Certifying the spin gap of pentadienal in the extended Hubbard model

The molecule is C₅H₆O, with the SMILES C=CC=CC=O. Its six heavy atoms, numbered in that order, have one π orbital each, and the five bonds are 1–2–3–4–5–6. The Hamiltonian is H = −t Σ hᵢⱼ + Σ εᵢnᵢ + U Σ nᵢ↑nᵢ↓ + V Σ (nᵢ − 1)(nⱼ − 1), where hᵢⱼ = Σσ (c†ᵢσ cⱼσ + h.c.) hops along a bond. Here t = 1, U = 4 and V = 1.5 on the bonds, so energies are in units of t. The site energy εᵢ is −1 on oxygen 6, and 0 elsewhere.

For six π electrons in this finite lattice model, E(S) is the lowest energy with total spin S. Which spin lies lowest, and by how much?

Bounds are rounded outwards (lower ones down, upper ones up, after a tiny safety margin that can shift even round values). Gaps and percentages come from the rounded numbers.

The Hückel levels are −1.942, −1.497, −0.709, 0.241, 1.136 and 1.771, so six free electrons close a shell below a gap of 0.950. Atom by atom, the frontier orbitals are (0.52, 0.37, −0.26, −0.55, −0.13, 0.46) at −0.709 and (0.55, −0.13, −0.52, 0.26, 0.46, −0.37) at 0.241.

S | multiplets | free electrons | E(S) ≤ (numerical eigenvector)
0 | 175 | −8.30 | −5.097
1 | 189 | −7.35 | −4.507
2 | 35 | −4.71 | −2.974
3 | 1 | −1.00 | −0.999

The trial states suggest Δ = E(1) − E(0) ≈ 0.590, but a positive lower bound on Δ needs a lower bound on E(1) above −5.097. We minimize ⟨H⟩ over moments for which ⟨A†B⟩ is a positive semidefinite matrix, and verify the dual solution in interval arithmetic. The sector enters as ⟨A†Z⟩ = 0 for Z = Σnᵢ − 6 and the total Sᶻ − S and S⁺, which annihilate a multiplet's top state. Rung 0 draws A and B from 1, cᵢσ, nᵢ, nᵢ↑nᵢ↓, cᵢ↑cᵢ↓ and the spins Sᵢ, and each later rung adds a family, all together with adjoints, spin-rotated images and i ↔ j.

rung | added | moments | seconds | E(0) ≥ | E(1) ≥ | Δ ≥ | Δ ≤
0 | – | 117 and 213 | 0.2 | −7.988 | −7.098 | −2.001 | 3.481
1 | nᵢ↓cᵢ↑ on the 6 atoms | 162 and 303 | 0.3 | −6.364 | −5.707 | −0.610 | 1.857
2 | c†c and cc on all 15 pairs (the D, Q and G conditions) | 492 and 1173 | 7.2 | −5.175 | −4.548 | 0.549 | 0.668
3 | Sᶻᵢcⱼ↑ + S⁻ᵢcⱼ↓ on the 5 bonds | 568 and 1325 | 8.6 | −5.167 | −4.548 | 0.549 | 0.660
4 | nᵢcⱼ↑ on the 5 bonds | 700 and 1597 | 9.8 | −5.155 | −4.547 | 0.550 | 0.648
5 | c†ⱼ↓cᵢ↑cᵢ↓ on the 5 bonds | 880 and 1957 | 12 | −5.137 | −4.540 | 0.557 | 0.630
6 | Sᶻᵢcₖ↑ + S⁻ᵢcₖ↓ on the 4 pairs i, k two bonds apart | 1034 and 2301 | 18 | −5.132 | −4.537 | 0.560 | 0.625

Rung 2 is the first to prove Δ > 0, and the last bracket is 11% as wide as the expected gap. For the other spins, rung 1 without the condition on S⁺ gives E(S) ≥ −3.814 for all S ≥ 2. So the ground state is a singlet, and these bounds put every other spin at least 0.560 higher. Here the sectors are small enough for verified Cholesky factorizations of H − E. With the numerical eigenvectors they give −5.0971 ≤ E(0) ≤ −5.0970 and −4.5078 ≤ E(1) ≤ −4.5077, so 0.5892 ≤ Δ ≤ 0.5894. The differences of each rung's two lower bounds, 0.657, 0.627, 0.619, 0.608, 0.597 and 0.595 from rung 1 on, are only estimates. At rung 5, a rotation-invariant mixture with only ⟨S²⟩ ≥ 2 has 880 moments and gives E(1) ≥ −4.697, a loss of 0.157. Keeping Sᶻ = 1 but dropping the condition on S⁺ gives −4.540, with no loss at these digits.

Some uncertified moments at rung 6, beside the trial states', are:

moment | S = 0, optimum | S = 0, trial | S = 1, optimum | S = 1, trial
⟨Sᶻ₁⟩ | 0.000 | 0.000 | 0.341 | 0.346
⟨Sᶻ₂⟩ | 0.000 | 0.000 | −0.002 | −0.014
⟨Sᶻ₃⟩ | 0.000 | 0.000 | 0.173 | 0.180
⟨Sᶻ₄⟩ | 0.000 | 0.000 | 0.206 | 0.215
⟨Sᶻ₅⟩ | 0.000 | 0.000 | −0.020 | −0.033
⟨Sᶻ₆⟩ | 0.000 | 0.000 | 0.301 | 0.305
⟨h₁₂⟩ | 1.527 | 1.552 | 0.972 | 0.979
⟨h₂₃⟩ | 0.783 | 0.756 | 1.265 | 1.284
⟨h₃₄⟩ | 1.440 | 1.455 | 0.680 | 0.634
⟨h₄₅⟩ | 0.778 | 0.751 | 1.198 | 1.210
⟨h₅₆⟩ | 1.546 | 1.574 | 1.103 | 1.119
electrons per orbital at −1.497 | 1.853 | 1.858 | 1.754 | 1.754
electrons per orbital at −0.709 | 1.680 | 1.673 | 1.129 | 1.123
electrons per orbital at 0.241 | 0.319 | 0.316 | 0.923 | 0.927
electrons per orbital at 1.136 | 0.160 | 0.162 | 0.217 | 0.213

For other values of V the first rungs give these lower bounds on Δ.

V | E(0) ≤ | E(1) ≤ | difference | rung 1 | rung 2 | rung 3 | rung 4 | rung 5 | rung 6
0 | −4.127 | −3.716 | 0.411 | 0.094 | 0.356 | 0.361 | 0.370 | 0.380 | 0.385
0.5 | −4.397 | −3.944 | 0.453 | −0.078 | 0.406 | 0.407 | 0.415 | 0.425 | 0.429
1 | −4.714 | −4.205 | 0.509 | −0.310 | 0.465 | 0.465 | 0.470 | 0.479 | 0.483
2 | −5.590 | −4.861 | 0.729 | −0.978 | 0.687 | 0.687 | 0.688 | 0.690 | 0.692
4 | −11.606 | −7.495 | 4.111 | −0.426 | 3.692 | 3.692 | 3.802 | 3.841 | 3.857